A Landau-level droplet of seven spin-polarized fermions at L = 69 with Gaussian repulsion: bounds from smaller clusters

Seven spin-polarized fermions in the plane are restricted to one Landau level, with orbitals of angular momentum 0, 1, 2, … and total angular momentum L = 69, which leaves 14,950 states. A pair of relative angular momentum m (odd) has the energy V_m = (1/2)^m, as for a Gaussian potential in the lowest level. Bound the least interaction energy E.

Bounds are rounded outwards (lower ones down, upper ones up), the certificate's constant down, and the first term of each S(x) up. Gaps come from the printed numbers.

The energy is Σ V_m n_m, where n_m ≥ 0 is the mean number of pairs with that m, so conditions on the n_m bound it from below. The m of the 21 pairs sum to 7/2 times the part of L that isn't in the centre of mass, so Σ m n_m ≤ 7·69/2 = 241.5, a mean m ≤ 23/2. The optimum, on the convex hull of V_m, is n₁₁ = 15.75 and n₁₃ = 5.25, with V₁₁ = 1/2048 and V₁₃ = 1/8192, so E ≥ 15.75·(1/2048) + 5.25·(1/8192) → 0.008.

The guiding-centre structure factor at wave number √x is a mean square. Averaged over directions, that says S(x) = 3.5 exp(x/2) + Σ n_m L_m(x) ≥ 0, with Laguerre's L_m. With the first term rounded up, that optimum has S(0.3) ≈ 4.07 + 15.75·(−0.465) + 5.25·(−0.460) ≈ −5.7. Imposing it at 19 points up to x = 5 gives 0.236, at n₅ ≈ 5.47, n₇ ≈ 8.35, n₂₁ ≈ 4.74 and n₂₃ ≈ 2.44 (rounded afterwards). The rounded certificate is V_m ≥ 0.07867 − 0.00422 m + 0.00851 L_m(0.3) + 0.0847 L_m(0.4) for m = 1, 3, …, 69, so E ≥ 21·0.07867 − 0.00422·241.5 − 0.00851·4.07 − 0.0847·4.28 ≥ 0.235. The unrounded certificate, which isn't printed, proves the stronger 0.236.

Clusters give another bound. Let e_k(M) be the least energy of k particles with angular momentum M. Any k of the seven have the same energy per pair as the whole, and a mean internal M ≤ 69(k − 1)/6, so the lower convex hull of e_k over all M ≤ 69 bounds that energy. Only M near the mean are listed, but the hull also takes in the others, bounded by diagonalization or by the hull for k − 1.
k = 3, mean M ≤ 23: for M = 18 to 28, e₃ ≥ 0.0145, 0.0145, 0.0145, 0.0058, 0.0058, 0.0058, 0.0023, 0.0023, 0.0023, 0.0009, 0.0009. The hull rests on M = 21 and 24, so E ≥ (21/3)·[(1/3)·0.0058 + (2/3)·0.0023] ≥ 0.024.
k = 4, mean M ≤ 69/2: for M = 30 to 39, e₄ ≥ 0.0526, 0.0526, 0.0519, 0.0519, 0.0291, 0.0291, 0.0289, 0.0289, 0.0158, 0.0158. The hull rests on M = 34 and 38, so E ≥ (21/6)·[(7/8)·0.0291 + (1/8)·0.0158] ≥ 0.096.

From above, the best single configuration, in the orbitals 0, 9, 10, 11, 12, 13, 14, has n₁, n₃, …, n₁₅ ≈ 1.22, 2.20, 3.53, 2.95, 1.55, 0.99, 0.95, 1.02 and, from all its unrounded n_m, E ≤ 1.025. Diagonalization gives 0.05, 2.69, 4.35, 2.91, 1.57, 0.99, 0.97, 1.19 and E ≤ 0.524.
bound | largest matrix | E ≥ | gap/0.524 | time
pairs | 1 | 0.008 | 98% | –
pairs and S(x) | 1 | 0.236 | 55% | 70 ms
k = 3 | 65 | 0.024 | 95% | 20 ms
k = 4 | 672 | 0.096 | 82% | 0.5 s

For L = 66 to 71, the best of these methods, rerun at each L, put E in [0.282, 0.659], [0.266, 0.640], [0.250, 0.591], [0.236, 0.524], [0.221, 0.524], [0.210, 0.524].